Bounds on the magnetization curve of the spin-1/2 Heisenberg antiferromagnet on an eight-coordinated tetragonal net, J = (1/2, 1, 1/4)

Spins 1/2 sit on an infinite eight-coordinated tetragonal net. Its 3D cell has four sites (A1 to A4), and A2(−1,0,−1) is A2 shifted by (−1,0,−1) cells. Each cell's 16 bonds form three symmetry classes:
class 1, J₁ = 1/2: A1–A2, A1–A2(−1,0,−1), A3–A4, A3–A4(1,0,1) (making chains)
class 2, J₂ = 1: A1–A3(−1,0,0), A1–A3(0,1,0), A1–A4, A1–A4(0,1,1), A2–A3, A2–A3(0,1,1), A2–A4(0,0,1), A2–A4(1,1,1) (making sheets)
class 3, J₃ = 1/4: A1–A1(1,1,1), A2–A2(0,1,0), A3–A3(1,0,0), A4–A4(0,0,1) (making chains)
H = Σ J Sᵢ·Sⱼ − h Σ Sᶻᵢ counts each bond once, with ħ = 1. Bound the ground-state energy per site e at every h ≥ 0, and the field h* at which all spins become polarized.

Decimal bounds and ranges are rounded outwards (lower ends down, upper ends up). Gaps and the trial energy's size come from the rounded bounds.

Let c₁, c₂, c₃ be the mean of ⟨S·S⟩ over each class, and m that of ⟨Sᶻ⟩. Then e = (1/2)c₁ + 2c₂ + (1/4)c₃ − hm. A piece with total spin T has Tᶻ ≤ T, so any rising line under its levels, plotted against T, is an operator inequality in Tᶻ. Averaged over the piece's symmetry copies, it holds for these means in any state. S₁, S₂, … are a piece's spins as listed, and a sum of spins shares its letter with its quantum number.

The bond A1–A2 has levels −3/4, 1/4 at T = 0, 1, so c₁ ≥ max[−3/4, 2m − 3/4].
The bond A1–A3(−1,0,0) likewise gives c₂ ≥ max[−3/4, 2m − 3/4].
The bond A1–A1(1,1,1) likewise gives c₃ ≥ max[−3/4, 2m − 3/4].
(a) On the six-arm star {A1, A2, A4, A3(−1,0,0), A3(0,1,0), A2(−1,0,−1), A4(0,1,1)}, K = S₂+…+S₇ and T = S₁+K give S₁·K = (1/2)T(T+1) − (1/2)K(K+1) − 3/8. Its lowest level for each T is −1, −3/2, −2, 3/2 at T = 1/2, 3/2, 5/2, 7/2, and Tᶻ averages to 7m. So
  2c₁ + 4c₂ ≥ max[−2, (49/2)m − 43/4].
(b) On the square {A1, A2(−1,0,0), A3(−1,0,0), A4(0,1,1)} (opposite corners first), K = S₁+S₂, L = S₃+S₄ and T = K+L give K·L = (1/2)T(T+1) − (1/2)L(L+1) − (1/2)K(K+1). Its lowest level for each T is −2, −1, 1 at T = 0, 1, 2, and Tᶻ averages to 4m. So
  4c₂ ≥ max[−2, 4m − 2, 8m − 3].
(c) The six-arm star {A1, A4, A3(−1,0,0), A3(0,1,0), A4(0,1,1), A1(1,1,1), A1(−1,−1,−1)} has the levels of (a), and Tᶻ averages to 7m. So
  4c₂ + 2c₃ ≥ max[−2, (49/2)m − 43/4].
(d) On the complete bipartite graph of 3 + 3 sites {A1, A3, A4(0,0,1), A2, A4, A3(−1,0,0)}, K = S₁+S₂+S₃, L = S₄+S₅+S₆ and T = K+L give K·L = (1/2)T(T+1) − (1/2)L(L+1) − (1/2)K(K+1). Its lowest level for each T is −15/4, −11/4, −3/4, 9/4 at T = 0, 1, 2, 3, and Tᶻ averages to 6m. So
  3c₁ + 4c₂ + 2c₃ ≥ max[−15/4, 6m − 15/4, 12m − 19/4, 18m − 27/4].

Minimizing e under these, with c₁ ≤ 1/4, c₂ ≤ 1/4, c₃ ≤ 1/4 and |m| ≤ 1/2, gives a broken line:
h | optimal c₁, c₂, c₃ | optimal m | e ≥
0 to 1/2 | 0, −1/2, 0 | 0 | −1
1/2 to 2 | −7/24, −17/48, −7/24 | 7/48 | −89/96 − (7/48)h
2 to 11/4 | −1/3, −1/3, −5/24 | 1/6 | −85/96 − (1/6)h
11/4 to 13/4 | −3/8, −5/16, −1/16 | 3/16 | −53/64 − (3/16)h
13/4 to 19/4 | −1/4, −1/4, 0 | 1/4 | −5/8 − (1/4)h
19/4 to 11/2 | −1/12, −1/12, −1/12 | 1/3 | −11/48 − (1/3)h
above 11/2 | 1/4, 1/4, 1/4 | 1/2 | 11/16 − (1/2)h
As e is concave in h, and its slope is at least −1/2, only the corners need proof, each by a positive combination of the inequalities. For example:
  h = 0: e = (1/2)(c₁ + 2c₂) + (1/2)c₂ + (1/4)(2c₂ + c₃) ≥ −1/2 − 1/4 − 1/4 = −1
  h = 11/4: e = (1/8)(c₁ + 2c₂) + (5/4)(c₂ − m) + (1/8)(3c₁ + 4c₂ + 2c₃ − 12m) ≥ −1/8 − 5/8 − 19/32 = −43/32
  h = 11/2: e = (1/2)(c₁ − 2m) + 2(c₂ − 2m) + (1/4)(c₃ − 2m) ≥ −3/8 − 3/2 − 3/16 = −33/16

Trial states give upper bounds. In the cone state the spins have azimuth 0° at A1, 180° at A2, 0° at A3, 180° at A4, advancing by 180°, 180° and 180° per cell along the axes, and one polar angle θ. So e ≤ −(11/16) sin²θ + (11/16) cos²θ − (1/2)h cos θ, which is least at cos θ = (2/11)h, up to 1.
State 1 has all spins up: c₁ = 1/4, c₂ = 1/4, c₃ = 1/4 and m = 1/2, so e ≤ 11/16 − (1/2)h.

The pieces are added one at a time below. Gaps are relative to 0.687, the size of the trial energy at h = 0. The last column is what the inequalities allow once e is at most the trial energy, before that is rounded.
h | e ≥ from bonds | with (a) | with (b) | with (c) | with (d) | e ≤ | gap | m over its saturated value
0 | −2.063 | −1.313 | −1.188 | −1.000 | −1.000 | −0.687 (cone) | 46% | ≤ 0.47
1 | −2.063 | −1.344 | −1.188 | −1.094 | −1.073 | −0.732 (cone) | 50% | ≤ 0.58
2 | −2.063 | −1.407 | −1.282 | −1.282 | −1.219 | −0.869 (cone) | 51% | ≤ 0.69
3 | −2.063 | −1.542 | −1.469 | −1.469 | −1.391 | −1.096 (cone) | 43% | 0.07 to 0.78
4 | −2.063 | −1.750 | −1.688 | −1.688 | −1.625 | −1.414 (cone) | 31% | 0.23 to 0.87
5 | −2.063 | −1.959 | −1.938 | −1.938 | −1.896 | −1.823 (cone) | 11% | 0.44 to 0.96

Above h = 11/2 the lower bound equals the polarized state's energy, so h* ≤ 11/2 = 5.5. The cone is lower than that state up to h = 11/2. So h* = 11/2 exactly.